Four strictly correlated dipoles in a harmonic dot

In the continuous plane, four dipoles have the angle-averaged density ρ of oscillator orbitals of unit length, with four internal states. By radial nodes and angular momentum, the occupations are 4 in (0, 0). Pairs at distance d repel with w = 1/d³. V is the least mean repulsion of any plan, a joint distribution of the 4 positions with density ρ.

Bounds on V are rounded outwards (lower ones down, upper ones up), and percentages come from the printed numbers unless stated otherwise.

A first bound uses only ∫r²ρ = 4·1 = 4. As Σ_{i<j} d² = 4Σ|r_i|² − |Σr_i|², the mean d² of the 6 pairs is at most (2/3)·4 ≈ 2.67, and since w is falling and convex in d², V is at least 6 times w at that d²: V ≥ 1.37.

Upper bounds. The mean number N(r) within r is 1, 2, … at r = 0.536, 0.833, 1.18. Cut ρ into 1600 thin annuli of equal weight, deal them into 400 equally likely configurations, optimize each one's angles and rotate it at random. Placing dipoles at N(r) = t, 1 + t, 2 + t, … for 0 < t < 1 gives V ≤ 3.27888, the zigzag t, 2 − t, 2 + t, 4 − t gives 2.87809, and annealing the deal gives 2.80248 (3 s).

Lower bounds. Suppose w ≥ g = u(r) + u(r′) + Σ_{l≤L} K_l(r, r′) cos lθ at all radii and mutual angles θ, where each kernel K_l is positive semidefinite. Summed over all pairs and self-pairs, its term is a sum of squared multipole moments, which average at least those of ρ (zero for l > 0). So V ≥ 3∫ρu + ½∬ρρK₀ − ½Σ∫ρK_l(r, r). A semidefinite program finds g in 18 radial splines, and interval arithmetic checks it everywhere, lowering it slightly where needed. Gaps to the best plan are relative to its repulsion:
L | unknowns | V ≥ | gap | time | g at r = r′ = 0.83
0 | 171 | 1.81160 | 35% | 6 s | 0.219
1 | 342 | 2.73493 | 2.4% | 8 s | 0.576 + 0.536 cos θ
2 | 513 | 2.79952 | 0.11% | 9 s | 0.735 + 0.688 cos θ + 0.138 cos 2θ
3 | 684 | 2.79960 | 0.10% | 9 s | 0.732 + 0.689 cos θ + 0.135 cos 2θ
Terms of g under 0.0005 in size are left out.

So 2.79960 ≤ V ≤ 2.80248. What follows is uncertified. In the best plan, multipole fluctuations account for 3% of the unrounded gap (l = 0), 8% (l = 1), 15% (l = 2) and 15% (l = 3). The rest is any other l, w − g on the plan's pairs, and discretization.

The bound's derivative approximates the Kantorovich potential v = δV/δρ; a trap −v would balance the repulsion. The last three columns are averages over the best plan, for a dipole at r and for the count within r:
r | N(r) | ρ | v − v(1.7) | outward force | distance to nearest neighbour | count's variance
0.23 | 0.21 | 1.2 | 3.91 | 3.0 | 1.0 | 0.16
0.4 | 0.59 | 1.1 | 3.33 | 3.8 | 1.0 | 0.24
0.54 | 1.01 | 0.95 | 2.77 | 4.0 | 1.0 | 0.08
0.66 | 1.41 | 0.82 | 2.30 | 3.8 | 1.0 | 0.24
0.77 | 1.79 | 0.70 | 1.90 | 3.5 | 1.1 | 0.26
0.89 | 2.19 | 0.58 | 1.51 | 3.2 | 1.1 | 0.33
1 | 2.53 | 0.47 | 1.18 | 2.8 | 1.1 | 0.29
1.2 | 3.05 | 0.30 | 0.697 | 2.0 | 1.2 | 0.05
1.4 | 3.44 | 0.18 | 0.345 | 1.5 | 1.4 | 0.25
1.7 | 3.78 | 0.071 | 0 | 0.89 | 1.6 | 0.17

How closely the rounded series for g follow w at r = r′ = 0.83:
θ | w | L = 1 | L = 2 | L = 3
15° | 98.307 | 1.094 | 1.519 | 1.514
30° | 12.609 | 1.040 | 1.400 | 1.396
45° | 3.901 | 0.955 | 1.221 | 1.219
60° | 1.749 | 0.844 | 1.010 | 1.009
75° | 0.969 | 0.715 | 0.794 | 0.793
90° | 0.618 | 0.576 | 0.597 | 0.597
105° | 0.438 | 0.437 | 0.437 | 0.437
120° | 0.337 | 0.308 | 0.322 | 0.320
150° | 0.243 | 0.112 | 0.208 | 0.203
180° | 0.219 | 0.040 | 0.185 | 0.178

Each program's dual is a relaxed pair distribution. In any plan 4 + 2⟨Σ_{i<j} cos lθ⟩ is a mean square, but these distributions need to keep it nonnegative only for l ≤ L:
l | L = 1 | L = 2 | L = 3 | plan
1 | 0.5 | 0.3 | 0.3 | 0.3
2 | −5 | 0.3 | 0.3 | 0.2
3 | 11 | 2.5 | 2.6 | 2.3
4 | 8 | 9 | 9 | 9
5 | −2.1 | 2.6 | 2.2 | 2.5
6 | 4 | 4 | 4 | 4

Some of the plan's configurations, as radii and angles from the outermost, with their repulsion before rounding:
1.2 at 0°, 1.2 at 157°, 0.88 at 259°, 0.16 at 76°: repulsion 2.72
1.3 at 0°, 1.1 at 170°, 0.75 at 268°, 0.28 at 72°: repulsion 2.85
1.5 at 0°, 0.93 at 174°, 0.69 at 274°, 0.37 at 65°: repulsion 2.83
1.5 at 0°, 0.94 at 177°, 0.59 at 279°, 0.44 at 72°: repulsion 2.89
1.4 at 0°, 1.0 at 180°, 0.51 at 278°, 0.50 at 82°: repulsion 2.96